Boundary terms in a cluster bound for the Kondo–Heisenberg model on the two-leg ladder at n = 1

Spin-½ electrons move on an infinite one-dimensional lattice with sites A and B in each cell. Each site i also has a localized spin ½, labelled i′. Each cell's bonds, with the far end's cell offset in brackets, are of two types:
  α (legs): A–A(1), B–B(1)
  β (rungs): A–B
Each site has three bonds.

  H = Σ_bonds [−t T_ij + J′ S_i′·S_j′] + Σ_sites J_K S_i·S_i′,

with T_ij = Σ_σ (c†_iσ c_jσ + h.c.) and S_i the spin at i. Here t = 1, J′ = 1 and J_K = 3. There is n = 1 electron per site, and e is the ground-state energy per site.

Take the cluster A0 A1 B1 A2, with sites numbered 1 to 4 in that order. Sites are named by position, so B1 is site B of cell 1. Which equalities between the means of equivalent operators raise its lower bound on e most, once the weights of H's own terms are optimized?

Bounds are rounded outwards (lower ones down, upper ones up). Gaps and percentages come from the printed numbers.

Averaging a ground state over the lattice's symmetries keeps its energy and gives equivalent terms equal means. All sites are equivalent. So if a cluster operator h has the same total coefficient, for each type of term, as one cell of H, then 2e = ⟨h⟩, which is at least the lowest level λ of h over all sectors of particle number and Sᶻ. Particle–hole symmetry makes a chemical potential unnecessary. A cluster's means refer to the lowest state of h, or to a mixture if there are several. The cluster has the bonds α 12 24, β 23. Equal weights give
  h = −(T_12 + T_23 + T_24) + 1.5(S_1·S_1′ + S_2·S_2′ + S_3·S_3′ + S_4·S_4′) + (S_1′·S_2′ + S_2′·S_3′ + S_2′·S_4′),
and e ≥ −3.3896. The largest sector has 346 states. Some of the means that should agree are (uncertified)
  S_1·S_1′ −0.530, S_2·S_2′ −0.213, S_3·S_3′ −0.530.
The optimized weights round to
  h = −2(T_12 + T_24)/2 − T_23 + 0.17(S_1·S_1′ + S_4·S_4′)/2 + 5.74 S_2·S_2′ + 0.09 S_3·S_3′ + 2(S_1′·S_2′ + S_2′·S_4′)/2 + S_2′·S_3′.
With 0, 1, 2, … electrons the lowest levels are about −1.25, −5.13, −5.82, −5.856, −5.898, −5.856, −5.82, −5.13, −1.25. The proved minimum gives e ≥ −5.8976/2 = −2.9488.

Upper bounds come from trial states. Uncorrelated sites, filled at random so as to minimize just the on-site terms, have energy −2.25. A Fermi sea among frozen local spins (hardly any net spin) gives e ≤ −2.0733. Matrix-product states of bond dimension 16, 40 and 100 give e ≤ −2.6872, −2.7552 and −2.7735. A gap is the distance from a lower bound to −2.7735, relative to the energy −2.25 + 2.7735 = 0.5235 gained over the uncorrelated sites.

If operators F and G are equivalent in the lattice, a multiple of F − G may be added to h, and the best one forces ⟨F⟩ = ⟨G⟩. Below, operators are averaged over the permutations generated by (1 4). We write q_i = n_i − 1. For the five types of operator whose means disagree most, among simple ones on up to three orbitals, imposing just the most violated relation gives
  q_2² − q_3², with mean 0.155: e ≥ −2.9373;
  q_3² S_2·S_2′ − q_2² S_3·S_3′, with mean 0.092: e ≥ −2.9355;
  q_1² S_2·S_2′ − q_2² S_1·S_1′, with mean 0.092: e ≥ −2.9266;
  q_3² S_2′·S_3′ − q_2² S_2′·S_3′, with mean 0.062: e ≥ −2.9359;
  q_1² S_1′·S_2′ − q_2² S_1′·S_2′, with mean 0.062: e ≥ −2.9269.
Each step below makes such trials and keeps the best, reoptimizing all coefficients. An arrow is a translation, and ~ another symmetry.
step | F | G | their sites | ⟨F⟩, ⟨G⟩ before | both after | lower bound | its rise as a share of the starting gap
1 | q_1² S_2·S_2′ | q_2² S_1·S_1′ | A0 A1 ~ A1 A0 | 0.004, −0.088 | −0.080 | −2.9266 | 13%
2 | q_3² S_2·S_2′ | q_2² S_3·S_3′ | B1 A1 ~ A1 B1 | −0.021, −0.079 | −0.078 | −2.9231 | 2.0%
3 | S_1·S_2′ | S_1′·S_2 | A0 A1 ~ A0 A1 | 0.139, 0.116 | 0.123 | −2.9124 | 6.1%
4 | S_2′·S_3 | S_2·S_3′ | A1 B1 ~ A1 B1 | 0.136, 0.117 | 0.123 | −2.9082 | 2.4%
5 | q_2² S_1·S_2′ | q_1² S_1′·S_2 | A1 A0 ~ A0 A1 | 0.021, 0.018 | 0.021 | −2.9073 | 0.5%
6 | q_1² | q_2² | A0 → A1 | 0.271, 0.257 | 0.260 | −2.9060 | 0.7%
7 | q_1² S_1′·S_2′ | q_2² S_1′·S_2′ | A0 A1 ~ A1 A0 | −0.099, −0.102 | −0.100 | −2.9052 | 0.5%
8 | q_2² S_2′·S_3 | q_3² S_2·S_3′ | A1 B1 ~ B1 A1 | 0.020, 0.017 | 0.020 | −2.9045 | 0.4%
9 | q_3² | q_1² | B1 ~ A0 | 0.267, 0.259 | 0.260 | −2.9043 | 0.1%

Optimizing the weights of H's terms imposes 2 relations and gives −2.9488. Whole families (on any orbitals, primed or not), with X_ij = Σ_σ (c†_iσ c_jσ + h.c.)(n_i,−σ − ½) and S_ij = ½ c†_i σ c_j + h.c. (σ being the Pauli matrices), add to that:
family | more relations | lower bound | share of that gap closed
+ q_k² S_i·S_j | 9 | −2.9073 | 24%
+ S_i·S_j | 3 | −2.9169 | 18%
+ q_i² | 2 | −2.9272 | 12%
+ the families on up to two orbitals together | 6 | −2.9092 | 23%
+ the families on up to three orbitals together | 16 | −2.9036 | 26%
The single families' largest mismatches at the optimized weights are q_3² S_2·S_2′ 0.004 against q_2² S_3·S_3′ −0.088; S_2′·S_3 0.175 against S_2·S_3′ 0.118; q_2² 0.263 against q_3² 0.108.
The families X_ij and S_k·S_ij, with two relations in all, gain next to nothing alone and have no row. The last row took 0.2 s from a warm start, and the nine chosen relations reach 98% of its gain over their starting point.

The gap 0.1301 of the best bound splits among the terms of H by the difference of their uncertified means:
term | coefficient per site | mean in the bound | in the best trial state | part of the gap
S_i·S_i′ | 3 | −0.441 | −0.551 | −0.330
T_ij on α bonds | −1 | 0.784 | 0.586 | 0.198
S_i′·S_j′ on α bonds | 1 | −0.270 | −0.174 | 0.096
T_ij on β bonds | −0.5 | 0.784 | 0.547 | 0.119
S_i′·S_j′ on β bonds | 0.5 | −0.270 | −0.176 | 0.047

Result: −2.9036 ≤ e ≤ −2.7735, a gap of 25%. The lower bound comes from adding the families on up to three orbitals together, by a separate certificate that is not shown.